Lower bounds from spin-reflection positivity for a C₁₁H₁₁ radical with one hexagon in the Pariser–Parr–Pople model

The molecule is C₁₁H₁₁, with the SMILES [CH2]C(=CC=C)c1ccccc1. Its 11 carbons, numbered in that order, have one π orbital each, and the 11 bonds are 1–2–3–4–5, 6–7–8–9–10–11, 2–6 and 6–11. The Hamiltonian is H = −t Σ hᵢⱼ + U Σ nᵢ↑nᵢ↓ + Σ Vᵢⱼ(nᵢ − 1)(nⱼ − 1), where hᵢⱼ = Σσ (c†ᵢσ cⱼσ + h.c.) hops along a bond. Here t = 2.4 eV and U = 11.26 eV. The geometry is idealized as flat, with bonds of 1.4 Å, regular rings, radial bonds from the rings and 120° angles in the chains; 6–2–3–4, 1–2–6–7 and 2–3–4–5 are trans. The last sum has each pair of atoms once. At r Å apart, Vᵢⱼ is Ohno's form U/√(1 + (Ur/14.4)²) rounded to 0.01 eV, which at the shortest distances gives 7.59 eV at 1.40 Å, 5.25 eV at 2.425 Å and 4.68 eV at 2.80 Å.

E(M) is the lowest energy of this finite lattice model with 11 π electrons and Sᶻ = M, that is, with total spin at least M. We certify these energies and the spin gap.

Bounds are rounded outwards (lower ones down, upper ones up), unless marked ≈. Differences and percentages come from the printed numbers, and errors marked < are rounded up.

Atoms 1, 3, 5, 6, 8 and 10 form one sublattice, against five in the other, and we start from half the difference, M = 1/2. Exchange particles and holes for the down spins, with a sign on one sublattice. A state becomes a 462×462 matrix W, indexed by the occupations a of six up electrons and b of six down holes. H acts as L(W) = TW + WT + D∘W, where T is the spinless hopping, ∘ multiplies entries, and D(a, b) = ½Σᵢⱼ Vᵢⱼ(aᵢ − bᵢ)(aⱼ − bⱼ) with Vᵢᵢ = 11.26 eV. Moving one electron from atom 1 to 2 costs D = 11.26 − 7.59 = 3.67 eV. The matrix V has no eigenvalue below 1.69 eV, so the cross term −a·Vb is minus a Gram matrix.

Replacing a Hermitian W by |W| can't raise that term and changes no other, so some lowest state has W₀ ⪰ 0 (Lieb). If W ≻ 0 and L(W) ⪰ eW, then E(1/2) tr(W₀W) = tr(W₀L(W)) ≥ e tr(W₀W). This matrix form of Barta's bound needs only 462×462 factorizations for 213,444 amplitudes. The Hückel levels are ±5.332, ±4.157, ±2.976, ±2.400, ±1.743 and 0 eV. W = 1 has L(W) = 2T, so the lowest six give e ≈ 2×(−16.608) = −33.216 eV. The best determinant found gives −22.53766 eV and a converged Lanczos vector −23.92743 eV. Errors below are measured from the latter, as shares of the correlation energy between the two, 1.38977 eV.

The matrix exp(−βT) is a projected spin-density-wave state, and multiplying its entries by exp(−gD), a Jastrow factor, keeps it positive (β and g are in 1/eV). With tr W² = 1 and δ = 10⁻⁷ added to the diagonal, the largest e and the Rayleigh quotient bracket E(1/2) (a dash is below −100):

β | g = 0 | g = 0.02 | g = 0.05 | g = 0.07 | g = 0.1
0.3 | [−32.1, −21.2] | [−26.3, −20.9] | [−25.7, −20.3] | [−25.9, −19.8] | [−26.4, −18.8]
0.5 | [–, −22.6] | [−70, −22.8] | [−27.4, −22.95] | [−24.79, −22.8] | [−25.3, −22.3]
0.7 | [–, −22.6] | [–, −23.09] | [−41, −23.49] | [−26.6, −23.55] | [−25.3, −23.38]
1.5 | [–, −22.2] | [–, −22.8] | [−75, −23.49] | [−59, −23.72] | [−45, −23.78]
3 | [–, −22.0] | [–, −22.7] | [–, −23.43] | [–, −23.66] | [–, −23.75]
10 | [–, −22.0] | [–, −22.7] | [–, −23.42] | [–, −23.66] | [–, −23.75]

The best lower bound here, at β = 0.5 and g = 0.07, errs by 62%, and the best upper bound, at β = 1.5 and g = 0.1, by 11%. The latter state's own lower bound is worse than that of W = 1. Lanczos vectors grown from W = 1 needn't be positive, so δ is tuned for their lower bounds.

steps | least eigenvalue of W | δ | E(1/2) ≥ | error | E(1/2) ≤ | error
4 | −0.04 | 0.1 | −27.94 | 289% | −18.838 | 366%
8 | −0.02 | 0.1 | −25.21 | 92% | −23.356 | 41%
12 | −0.01 | 0.1 | −27.48 | 256% | −23.892 | 2.5%
16 | −0.003 | 0.3 | −28.45 | 325% | −23.9255 | 0.14%
24 | −3×10⁻⁵ | 3×10⁻⁴ | −24.32 | 28% | −23.92741 | 0.0014%
32 | −7×10⁻⁶ | 3×10⁻⁵ | −23.999 | 5.1% | −23.92743 | <0.0008%

After 92 Lanczos steps, W's eigenvalues begin 0.934, 0.200, 0.148, 0.108 and 0.105, and 14 of the 462 are below 10⁻⁷. With δ = 10⁻⁹ it proves −23.92744 ≤ E(1/2) ≤ −23.92743 eV, in 2.4 s. Other sectors go the same way.

M | size of W | free electrons | E(M) ≥ | E(M) ≤ | E(M) − E(M − 1)
1/2 | 462 | −33.216 | −23.9275 | −23.9274 | –
3/2 | 330 | −29.730 | −21.0977 | −21.0976 | [2.8297, 2.8299]
5/2 | 165 | −24.930 | −17.3502 | −17.3500 | [3.7474, 3.7477]
7/2 | 55 | −18.978 | −12.8452 | −12.8451 | [4.5048, 4.5051]
9/2 | 11 | −10.664 | −7.1970 | −7.1969 | [5.6481, 5.6483]
11/2 | 1 | 0.000 | 0.0000 | 0.0000 | [7.1969, 7.1970]

So the ground state is a doublet, and the lowest state of higher spin is 2.8297 to 2.8299 eV above it, against 3.486 eV for free electrons.